Delsarte–Yudin and Cohn–Woo three-point bounds for 23 particles on the sphere S⁵ with the Gaussian core exp(−1.2r²)

N = 23 classical particles lie on the unit sphere in ℝ⁶, and r is the chord between two. The energy E sums exp(−1.2r²) over all 253 pairs, and E₀ is its minimum.

Bounds are rounded outwards (lower ones down, upper ones up). The percentages that pairs and triples leave or close come from the printed bounds.

With t = x·y = 1 − r²/2, a pair has f(t) = exp(2.4t − 2.4). The zonal polynomials of S⁵ are P₁ = t, P₂ = (6t² − 1)/5, P₃ = (8t³ − 3t)/5, P₄ = (80t⁴ − 48t² + 3)/35, … By the addition theorem, each structure factor S_k = 1 + (2/23) Σ_pairs P_k(t) is a sum of squares. For h = Σ c_k P_k,
E = 264.5 c₀ − 11.5 h(1) + Σ_pairs (f − h) + 11.5 Σ_(k≥1) c_k S_k,
so E₀ ≥ 264.5 c₀ − 11.5 h(1) if h ≤ f and c₁, c₂, … ≥ 0.

Where should h touch f? The uniform moments are ⟨t^j⟩ = 0, 1/6, 0, 1/16, … If S₁ to S_m vanished, a particle's 22 partners would have Σ t^j = 23⟨t^j⟩ − 1 = −1, 17/6, −1, 7/16, … up to j = m. Rule m, the Gauss or Radau quadrature for these sums, puts w partners at each root t of a polynomial. As f's derivatives are nonnegative, its Hermite interpolant there is an h ≤ f. Each has c_k ≥ 0, and proves E₀ ≥ 11.5 Σ w f. The last column is the rule's own 1 + Σ w P_(m+1)(t), which no real configuration can make negative. All entries are calculated from the unrounded t and w.
m | polynomial | t (w) | f(t) | lower bound | S_(m+1)
1 | 22t + 1 | −1/22 (22) | 0.08134 | 20.57 | −3.3
2 | (t + 1)(126t − 11) | −1 (2.69), 0.087 (19.31) | 0.008230, 0.1119 | 25.10 | −2.7
3 | 96t² + 30t − 11 | −0.529 (7.73), 0.217 (14.27) | 0.02548, 0.1526 | 27.298 | 0.46
At m = 4 the rule needs w = −0.79 at t = −1. Rule 3 has S₅ = 2.4, S₆ = 1.3, S₇ = 0.084, S₈ = 0.98, S₉ = 1.3, and nothing negative up to k = 16, so by duality those degrees add nothing.

For an explicit h of degree 3, round the nodes to −0.5, −0.5, 0.2, 0.2 (doubled where h is tangent). Calculated unrounded and shown to 5 decimals, f's divided differences are
order 0: 0.02732, 0.02732, 0.14661, 0.14661
order 1: 0.06558, 0.1704, 0.35186
order 2: 0.14975, 0.25922
order 3: 0.15638
h = 0.02732 + 0.06558(t + 0.5) + 0.14975(t + 0.5)² + 0.15638(t + 0.5)²(t − 0.2)
= 0.08973 + 0.22315t + 0.27485t² + 0.15638t³
= 0.13554 + 0.28179 P₁ + 0.22905 P₂ + 0.09774 P₃.
Here f − h = (t + 0.5)²(t − 0.2)² f⁽⁴⁾(ξ)/24 ≥ 0, h(1) = 0.7441 and E₀ ≥ 27.29.

Could real particles follow rule 3? Call its shells A, B. The polynomials ℓ_a = Σ ℓ_ak P_k that are 1 on shell a and 0 on the others are 0.2905 − 1.3411 P₁, 0.7095 + 1.3411 P₁. Sums of their products would be uniform averages, so a pair in shell c, at t, would carry 23 Σ ℓ_ak ℓ_bk P_k(t)/n_k − ℓ_a(1)δ_bc − ℓ_b(1)δ_ac triangles with the other sides a and b, where n_k = 1, 6 counts harmonics. The table uses the unrounded t and ℓ.
ab on c | Gram determinant | count
AA on A | −0.136 | 0.394
AB on A | 0.515 | 6.337
BB on A | 0.577 | 7.932
AA on B | 0.515 | 3.434
AB on B | 0.577 | 4.298
BB on B | 0.88 | 8.971
The count is positive, although a negative determinant forbids the triangle, for AA on A. About one particle, each of its B partners would see others at azimuthal cosines −0.604 (×4.298), 0.178 (×8.971), so (from the unrounded values) their structure factors on S⁴ would start 0, 0, 0.18, 0.94, 2.32, 0.78.

For three distinct particles x, y, z let u = x·y, v = x·z, p = y·z − uv and q = (1 − u²)(1 − v²). The zonal polynomials of the azimuths about x become Q₀ = 1, Q₁ = p, Q₂ = (5p² − q)/4, Q₃ = (7p³ − 3pq)/4, Q₄ = (21p⁴ − 14p²q + q²)/8, Q₅ = (33p⁵ − 30p³q + 5pq²)/8, … Averaged over triples, M_k[i, j] = 21⟨u^i v^j Q_k⟩ + ⟨u^(i+j) (1 − u²)^k⟩ is positive semidefinite, by the same addition theorem, and the Gram determinant requires q ≥ p². A semidefinite program adds this up to total degree D, and interval arithmetic verifies its bound.
D | moments | nearest shells t (w) with w > 0.06, uncertified | lower bound | seconds
6 | 22 | −0.53 (7.7), 0.22 (14.3) | no gain | 0.2
8 | 40 | −0.53 (7.7), 0.22 (14.3) | no gain | 0.3
10 | 66 | −0.64 (0.8), −0.51 (6.9), 0.11 (1.3), 0.23 (13) | 27.315 | 0.4
12 | 101 | −0.53 (7.6), −0.15 (0.4), 0.22 (14) | 27.318 | 0.9
14 | 146 | −0.62 (1), −0.51 (6.6), −0.16 (0.4), 0.22 (14) | 27.319 | 2.8
16 | 203 | −0.53 (7.3), −0.31 (0.6), 0.22 (14.1) | 27.321 | 9.5
At D = 12, 14 and 16 the partners aren't all resolved into sharp shells. Each t is a group's mean, and the rms spread about the means is 0.03, 0.02 and 0.03.

The best of 1000 numerical descents has, numerically, 4 kinds of site (9 + 6 + 6 + 2), with t from −0.673 to 0.432. Its verified energy gives 27.321 ≤ E₀ ≤ 27.461. Random positions average 36.154, so the correlation energy (the amount that the upper bound saves) is 8.693. Pairs alone leave 1.9% of the correlation energy. Triples close 0% of that at D = 6, 0% at D = 8, 10.4% at D = 10, 12.3% at D = 12, 12.9% at D = 14 and 14.1% at D = 16, leaving 1.6%.

At D = 10 the gain over pairs (uncertified) falls to under 1% without q ≥ p², 26% without M₁ and under 1% without M₂. It stays above 95% without any one of M₀, M₃, M₄ and M₅. At D = 16, S₁ to S₅ are 0, 0, 0.0018, 0.50, 2.3 in the relaxed optimum (where 0 means under 10⁻⁴) and 8.3×10⁻⁶, 0.0015, 0.069, 0.56, 2.1 in the trial. On the trial, the certificate's slack comes from penalized triangles (51%), M₂ (28%), M₃ (12%) and smaller terms (9%).